Searching for the best lower bound from a fixed number of operators: 6 electrons in 5 orbitals of carbonyl ylide with the three bonds at C3 in one plane

Carbonyl ylide (C₂H₄O, SMILES C=[O+][CH2-], with its heavy atoms numbered from the left), with the three bonds at C3 in one plane. Bond lengths in Å: C1–O, O–C3 1.29; C3–H7 1.07. We keep 6 electrons in 5 localized RHF/cc-pVDZ orbitals, and freeze the other 18. Filled in the mean field: 1 = σ(C3–H7), 2 = π(C1–O–C3), 3 = p(C1) − p(C3). Empty: 4 = π*(C1–O–C3), 5 = σ*(C3–H7).

Let a_p and b_p remove an up and a down electron from orbital p, and E_pq = a_p†a_q + b_p†b_q. Then H = Σ h_pq E_pq + ½ Σ (pq|rs) (E_pq E_rs − δ_qr E_ps) is defined by these rounded integrals, with h_pq = h_qp and (pq|rs) = (qp|rs) = (rs|pq). Any others are set to zero. That can drop small repulsion integrals, apart from their mean field, which we add to h. With that and the rounding, this H is only a model of the active space. Energies are in millihartree.
h11 = −2649, h22 = −2497, h33 = −1905, h44 = −1942, h55 = −1724, h15 = −224, h23 = 152, h24 = 158, h34 = 248
(11|11) = 712, (11|22) = 301, (11|33) = 328, (11|44) = 334, (11|55) = 647, (22|22) = 597, (22|33) = 356, (22|44) = 470, (22|55) = 303, (33|33) = 373, (33|44) = 383, (33|55) = 323, (44|44) = 447, (44|55) = 332, (55|55) = 643
(12|12) = 5, (13|13) = 23, (14|14) = 18, (15|15) = 152, (23|23) = 55, (24|24) = 116, (25|25) = 4, (34|34) = 132, (35|35) = 13, (45|45) = 13
(11|15) = 13, (11|23) = −81, (11|24) = 18, (11|34) = −134, (22|15) = 53, (22|24) = −147, (33|15) = 61, (33|24) = 21, (44|15) = 68, (44|24) = −52, (55|15) = −2, (55|23) = −78, (55|24) = 16, (55|34) = −128
(12|13) = −10, (12|14) = 9, (12|25) = 4, (12|35) = −7, (12|45) = 7, (13|14) = −20, (13|25) = −7, (13|35) = 14, (13|45) = −14, (14|25) = 6, (14|35) = −13, (14|45) = 13, (15|23) = −23, (15|24) = 9, (15|34) = −38, (23|34) = 80, (25|35) = −6, (25|45) = 6, (35|45) = −13

E₀ is the lowest energy of this finite-basis H for 6 electrons with total spin 0. ⟨H⟩ is linear in the moments γ_pq = ⟨E_pq⟩ and Γ(pq|rs) = ⟨E_pq E_rs⟩ − δ_qr γ_ps, the spin-free one- and two-electron reduced density matrices (RDMs). As H is real, we can take the state to be real, with γ_pq = γ_qp and Γ(pq|rs) = Γ(rs|pq) = Γ(qp|sr). Minimizing ⟨H⟩ over all values of the moments that meet a chosen set of necessary conditions is a semidefinite program, and gives a lower bound (the variational 2-RDM method, or bootstrap).

Our operators are the excitations E_pq, the triplet excitations M_pq = √6 b_p†a_q, the singlet pairs S_pq = b_q a_p + b_p a_q, the triplet pairs T_pq = √6 a_q a_p, the hole pairs S† and T†, and c_p = √2 a_p and c†. The square roots only clear fractions. Averaging a state over all directions of its spin leaves γ and Γ unchanged, so we always do so, for trial states too. Then γ and Γ determine the averages of our operators' products, through ⟨a_p†a_q⟩ = γ_pq/2, ⟨a_p†b_r†b_s a_q⟩ = [2Γ(pq|rs) + Γ(ps|rq)]/6 and ⟨a_p†a_r†a_s a_q⟩ = [Γ(pq|rs) − Γ(ps|rq)]/6, and the same with a and b exchanged.

The N-representability conditions that we impose are:
- Sum rules, two for the number of electrons and one for the total spin: Σ γ_pp = 6, Σ_r Γ(pq|rr) = 5γ_pq and Σ_r Γ(pr|rq) = −γ_pq.
- The square O†O has ⟨O†O⟩ ≥ 0 for every real combination O of the operators in a chosen basis, so that their moment matrix ⟨A†B⟩ is positive semidefinite. It has a block for each type of operator, and the constant 1 counts as type E. Complete blocks give the P (S, T), Q (S†, T†) and G (E, M) conditions.

For a cubic operator O, the three-body terms cancel in the anticommutator {O†, O} = O†O + OO†, which we take as its square. So ⟨{O†, O}⟩ ≥ 0 is one more condition on the same moments (Erdahl). Cubic operators in the basis get blocks of their own, with entries ⟨{A†, B}⟩. The blocks Ec and Ma hold the products E_pq c_r (spin 1/2) and M_pq a_r (spin 3/2), and if complete they give the T2 condition. Sc and Ta hold S_pq c_r (spin 1/2) and T_pq a_r (spin 3/2), and give T1. Not all are independent, as S_pq c_r + S_qr c_p + S_rp c_q = 0.

This H is small enough to diagonalize, so we do that first. To make a trial state, we take the main kets of the exact lowest state, and optimize and round their amplitudes. This trial state, which we don't normalize, gives an upper bound. In its kets, pq creates the singlet pair a_p†b_q† + a_q†b_p†, and pp creates a_p†b_p†.
ψ = 1000|11 22 33⟩ − 310|11 22 44⟩ − 88|11 33 44⟩ − 84|22 33 55⟩ − 27|11 24 33⟩ + 27|22 44 55⟩ − 22|13 22 45⟩ − 7|22 33 44⟩ + 7|33 44 55⟩ − 6|11 22 55⟩ + 6|12 33 45⟩ + 5|15 22 34⟩ − 5|15 23 44⟩ − 3|11 23 55⟩ + 3|15 22 44⟩ + 2|24 33 55⟩
Its energy is U ≈ −8712.999, and its correlation energy, counted from its first ket, is 67. The orbitals hold 1.98, 1.98, 1.82, 0.19 and 0.02 electrons, each rounded separately. By the gap we mean U minus the lower bound, and by a gain or loss a rise or fall of the lower bound. We also use E₀ to judge our progress and decide when to stop.

We start with every linear and quadratic operator in the basis. The bound is then −8714.766.

We may add 8 operators, and want the smallest gap. We first choose them greedily. At each step we look for single operators or small groups that would rule out the current minimizer, and shortlist them, mainly by cheap estimates that use ψ. We try each candidate by solving again, and keep the one that raises the bound most per operator. Those that we show or work through are picked afterwards: the winner, and a sample that favours large gains and violations. Choices are made before rounding, and ties or very near ties are broken arbitrarily. Gains, losses and computed bounds follow from the rounded gaps, so a very small gain or loss shows as zero. Moments, matrix entries, weights and other diagnostics are each rounded from unrounded values, so they can disagree in the last digits, or show as zero when small. Numbers are computed in floating point unless they are called proved. Proved bounds are rounded outwards, and the windows between them come from the printed numbers, as do percentages. By the minimizer we mean the optimal moments, taken near their analytic centre if they aren't unique.

The dual solution is a certificate: it writes ⟨H⟩ as the bound plus nonnegative terms, such as weighted squares. A term's slack is its value in ψ, so the slacks add up to the gap and show where the bound, or ψ, falls short. In a tight certificate, an operator's square can therefore have a large weight only if the operator nearly annihilates ψ. A certificate's split into squares isn't unique, so squares that we quote in different places can come from different splits. In tables, O combines the new operators, and perhaps some already in the basis, so that its square has a negative average at the minimizer.

Step 1. The gap is 1.767. We try 22 candidates, and show 6.
Slack in each block or other part of the certificate, leaving out any that rounds to zero: E 0.95, M 0.32, S 0.11, S† 0.22, T† 0.17.
The off-diagonal moments that lower the minimizer's energy most, relative to ψ, are Γ(15|15) = −0.177 (−0.167 in ψ; coefficient 152 in ⟨H⟩, counting every term with this moment), Γ(11|34) = 0.0027 (0.0001 in ψ; coefficient −268 in ⟨H⟩), Γ(14|14) = −0.039 (−0.013 in ψ; coefficient 18 in ⟨H⟩) and Γ(15|44) = −0.0061 (−0.0028 in ψ; coefficient 136 in ⟨H⟩).
add | O | ⟨{O†, O}⟩ | in ψ | gain
E13c5, E31c5, E45c5 | E31c5 − 0.2 E45c5 − 0.1 E13c5 | −0.0056 | 0.0053 | 0.289
E31c1, E45c1 | E45c1 − 0.2 E31c1 | −0.0060 | 0.0032 | 0.248
M34a5, M43a5, M51a5 | M51a5 + 0.3 M43a5 − 0.07 M34a5 | −0.0080 | 0.00044 | 0.462
S11c3, S45c1, S55c3 | S45c1 − 0.1 S55c3 + 0.02 S11c3 | −0.0086 | 0.0012 | 0.265
S11c4, S13c5, S55c4 | S13c5 − 0.1 S11c4 + 0.02 S55c4 | −0.0062 | 0.0014 | 0.406
S35c1 | S35c1 | −0.00079 | 0.0013 | 0.012
We keep M34a5, M43a5 and M51a5. To see why M43a5 and M34a5 go together, note that (M43a5)†|11 22 44⟩ = −(M34a5)†|11 22 33⟩. These kets have amplitudes −310 and 1000 in ψ, so they cancel in the adjoint of M43a5 − 0.31 M34a5. Its square averages to 0.031 in ψ, against 0.55 for M43a5 alone. The new certificate has M34a5 in the square of M51a5 + 0.34 M43a5 − 0.08 M34a5, with weight 86.

Step 2. The gap is 1.305. We try 28 candidates, and show 7.
Off the diagonal, the energy is lowered most by Γ(15|15) = −0.172 (−0.167 in ψ; coefficient 152 in ⟨H⟩), γ23 = −0.0014 (0.0005 in ψ; coefficient 304 in ⟨H⟩), Γ(14|14) = −0.043 (−0.013 in ψ; coefficient 18 in ⟨H⟩) and Γ(15|34) = 0.063 (0.058 in ψ; coefficient −76 in ⟨H⟩).
The minimizer has Γ(55|55) = 0.0156 (0.0142 in ψ) and Γ(13|45) = 0.0359 (0.0346 in ψ; coefficient −28 in ⟨H⟩). For A = M51a5, B = M43a5, C = M34a5 and D = M24a5,
⟨{A†, A}⟩ = 3γ55 − Γ(11|55) − 2Γ(15|51) − 3Γ(55|55) = 0.00565
⟨{A†, B}⟩ = −2Γ(13|45) − Γ(15|43) = −0.04707, ⟨{B†, B}⟩ = 3γ44 − 2Γ(33|44) + Γ(33|55) − Γ(34|43) − Γ(35|53) − 2Γ(44|55) − Γ(45|54) = 0.5503
⟨{A†, C}⟩ = −2Γ(14|35) − Γ(15|34) = −0.1242, ⟨{B†, C}⟩ = −3Γ(34|34) = 1.684, ⟨{C†, C}⟩ = 3γ33 − 2Γ(33|44) − 2Γ(33|55) − Γ(34|43) − Γ(35|53) + Γ(44|55) − Γ(45|54) = 5.392
⟨{A†, D}⟩ = −2Γ(14|25) − Γ(15|24) = 0.057, ⟨{B†, D}⟩ = −3Γ(24|34) = 0.013, ⟨{C†, D}⟩ = 3γ23 − 2Γ(23|44) − 2Γ(23|55) − Γ(24|43) − Γ(25|53) = 0.00, ⟨{D†, D}⟩ = 3γ22 − 2Γ(22|44) − 2Γ(22|55) − Γ(24|42) − Γ(25|52) + Γ(44|55) − Γ(45|54) = 5.39
So O = A + 0.33B − 0.08C − 0.01D has ⟨{O†, O}⟩ = −0.00071, against 0.00040 in ψ.
Adding M24a5 gains 0.048.
Other candidates:
add | O | ⟨{O†, O}⟩ | in ψ | gain
E41c5 | E41c5 | −0.0010 | 0.0016 | 0.012
M11a5, M21a4, M31a4 | M11a5 − 0.1 M21a4 + 0.1 M31a4 | −0.0041 | 0.0015 | 0.237
M11a5, M31a4 | M11a5 + 0.1 M31a4 | −0.0027 | 0.0018 | 0.136
M23a5 | M51a5 + 0.34 M43a5 − 0.08 M34a5 + 0.03 M23a5 | −0.00056 | 0.00088 | 0.038
S44c1, S55c1 | S55c1 − 0.05 S44c1 | −0.0048 | 0.0010 | 0.238
S55c1 | S55c1 | −0.0029 | 0.00074 | 0.124
We keep S55c1, which takes three electrons from σ(C3–H7) and σ*(C3–H7).

Step 3. The gap is 1.181. We try 42 candidates, and show 8.
Slack by part: E 0.62, M 0.12, S 0.09, S† 0.18, T† 0.07, Ma 0.05, Sc 0.05.
Terms with most slack, taking at most one from each block: the square of E45 + 0.72 E21 + 0.69 E13 + 0.43 E14 + … with weight 18 has 0.36; the square of S55 − 0.09 S34 + 0.09 S11 + 0.08 S44 + … with weight 57 has 0.09.
The minimizer has γ55 = 0.0180 (0.0166 in ψ). For A = S55c1 and B = S23c1,
⟨{A†, A}⟩ = 8 − 4γ11 − 8γ55 + 4Γ(11|55) + 4Γ(55|55) = 0
⟨{A†, B}⟩ = 4Γ(25|35) = 0.089, ⟨{B†, B}⟩ = 4 − 2γ11 − 2γ22 − 2γ33 + Γ(11|22) + Γ(11|33) + 2Γ(22|33) + 2Γ(23|32) = 3.59
So O = A − 0.02B has ⟨{O†, O}⟩ = −0.0021, against 0.0013 in ψ.
Adding S23c1 gains 0.078.
Other candidates:
add | O | ⟨{O†, O}⟩ | in ψ | gain
M22a5 | M51a5 − 0.4 M22a5 + 0.26 M43a5 − 0.06 M34a5 | −0.00075 | 0.00047 | 0.047
M42a5 | M51a5 + 0.27 M43a5 − 0.2 M42a5 − 0.06 M34a5 | −0.0021 | 0.0014 | 0.143
S23c1, S44c1 | S55c1 − 0.06 S44c1 − 0.03 S23c1 | −0.0051 | 0.0034 | 0.237
S24c1 | S55c1 + 0.04 S24c1 | −0.00060 | 0.0013 | 0.015
S33c1 | S55c1 + 0.02 S33c1 | −0.0019 | 0.0019 | 0.067
S44c1 | S55c1 − 0.06 S44c1 | −0.0030 | 0.0015 | 0.114
S45c3 | S55c1 − 0.2 S45c3 | −0.00066 | 0.00015 | 0.032
We keep M42a5, which takes two electrons from π(C1–O–C3) and σ*(C3–H7) and puts one into π*(C1–O–C3). Since M42a5 takes an electron from the nearly empty σ*(C3–H7), and its adjoint puts an electron into the nearly full π(C1–O–C3), both nearly annihilate ψ, and its square averages to only 0.080 there. The new certificate has M42a5 in the square of M51a5 + 0.27 M43a5 − 0.09 M42a5 − 0.06 M34a5, with weight 130.

Steps 4 to 6, showing only what we keep:
step | gap | add | O | ⟨{O†, O}⟩ | in ψ | gain
4 | 1.038 | S44c1 | S55c1 − 0.1 S44c1 | −0.0033 | 0.0052 | 0.163
5 | 0.875 | S23c1 | S55c1 − 0.03 S23c1 | −0.0030 | 0.0027 | 0.139
6 | 0.736 | M23a5 | M51a5 + 0.26 M43a5 − 0.1 M42a5 − 0.06 M34a5 + 0.04 M23a5 | −0.00075 | 0.00076 | 0.053

With 8 operators added, the bound is −8713.682 and the gap is 0.683.

Later choices can make earlier ones redundant, so we next try swaps. We take out each of the added operators in turn, try up to 20 likely others in its place, and list the best of them. For up to seven rounds we make the best swap, unless it gains very little. After the first round, a table may show only the best swap and a random sample of the others.

Swap 1. The gap is 0.683.
Terms with most slack: the square of E55 + 0.99 E11 − 0.84 E34 − 1.87 + … with weight 125 has 0.12; the square of S11† + 0.21 S15† + 0.14 S33† − 0.13 S34† + … with weight 68 has 0.10.
take out | gap without it | put in | gap then
M23a5 | 0.736 | M32a5 | 0.691
M34a5 | 0.975 | S33c1 | 0.918
M42a5 | 0.880 | M24a5 | 0.751
M43a5 | 1.296 | S33c1 | 1.265
M51a5 | 1.760 | M41a4 | 1.657
S23c1 | 0.814 | S12c3 | 0.747
S44c1 | 0.881 | S33c1 | 0.752
S55c1 | 1.169 | M31a3 | 1.104
These swaps would gain very little, if anything, so we stop.

A greedy search favours the blocks that it has already opened. So for each block that lacks more than 5 operators at the start, we also try filling it first, and using the others only once it stops gaining. In both stages we undo any last steps that gain little per operator. These are the operators picked, with the gap after each:
Block Ec first: E31c1 and E45c1 → 1.519; E35c5 → 1.359; E41c5 → 1.260; E21c1 and E54c1 → 1.044; E14c5 → 0.926; E21c5 → 0.822.
Block Ma first: M34a5, M43a5 and M51a5 → 1.305; M42a5 → 1.214; M13a5, M31a5 and M33a4 → 0.974; M41a5 → 0.899.
Block Sc first: S11c4, S13c5 and S55c4 → 1.361; S12c5 → 1.241; S45c1 and S55c3 → 0.968; S11c3 → 0.895; S55c2 → 0.821.
Block Ta first: we find no operator or small group in it that is worth adding.
We also try a beam search, with a tighter shortlist. It extends each basis by only its most promising candidates, and keeps the best four such bases of each size, counting those with equal gaps as one. It picks these, with the gap after each: S11c5 → 1.748; M11a5 and M31a4 → 1.379; M21a4 and M41a3 → 1.057; S23c5 and S33c5 → 0.714; S44c5 → 0.643.

We can also work downwards, by completing blocks and then repeatedly dropping the new operators that the certificate needs least, until few enough are left:
blocks completed | new operators | gap with them all | left after pruning | gap
Ec | 125 | 0.044 | E11c3, E22c3, E31c1, E34c4, E35c5, E44c3, E45c1, E55c3 | 1.116
Ma | 50 | 0.096 | M12a5, M13a5, M22a4, M23a4, M31a5, M32a4, M33a4, M51a3 | 0.622
Sc | 50 | 0.261 | S11c3, S22c3, S33c2, S44c2, S44c3, S45c1, S55c2, S55c3 | 0.857
We also try completing block Ta, but even that doesn't beat the greedy choice, so we don't prune it.

The best choice that we kept is M12a5, M13a5, M22a4, M23a4, M31a5, M32a4, M33a4 and M51a3, with a gap of 0.622 against the greedy 0.683. It has 0 operators in common with the greedy choice.

Completing every cubic block would leave a gap of 0.043.

The sum-of-squares certificate for the conditions that we chose, rounded to rational numbers and verified in exact arithmetic, proves E₀ ≥ −8713.621. These are some of its main squares:
weight | operator | slack
486 | E15 − 0.15 E55 − 0.14 E11 + 0.27 + … | 0.07
135 | S22† + 0.24 S33† + 0.16 S44† + 0.09 S23† + … | 0.01
113 | E11 + 0.99 E55 − 0.93 E34 − 1.92 + … | 0.11
14 | M34 − 0.76 M44 − 0.45 M55 − 0.32 M33 + … | 0.03
125 | M33a4 + 0.56 M22a4 − 0.14 M23a4 + 0.08 M31a5 + … | 0.03
116 | M31a5 + 0.31 M22a4 − 0.24 M23a4 − 0.1 M12a5 + … | 0.03
Note that S22†|11 33 44⟩ = S44†|11 22 33⟩. These kets have amplitudes −88 and 1000 in ψ, so they cancel in S22† + 0.088 S44†. Its square averages to less than 0.00001 in ψ, against 0.028 for S22† alone.
The sum E11 + E55 counts the electrons in σ(C3–H7) and σ*(C3–H7) together, and that number fluctuates much less than its parts: its variance is 0.00037 in ψ, against 0.030 for E11 alone.
Since M31a5 takes an electron from the nearly empty σ*(C3–H7), and its adjoint puts an electron into the nearly full σ(C3–H7), both nearly annihilate ψ, and its square averages to only 0.0007 there.

With the trial state, we have proved −8713.621 ≤ E₀ ≤ −8712.999, a window of 0.622, or 0.93% of ψ's correlation energy. Our earlier diagonalization gave E₀ ≈ −8713.032, so the lower bound is off by 0.589 and the upper by 0.033.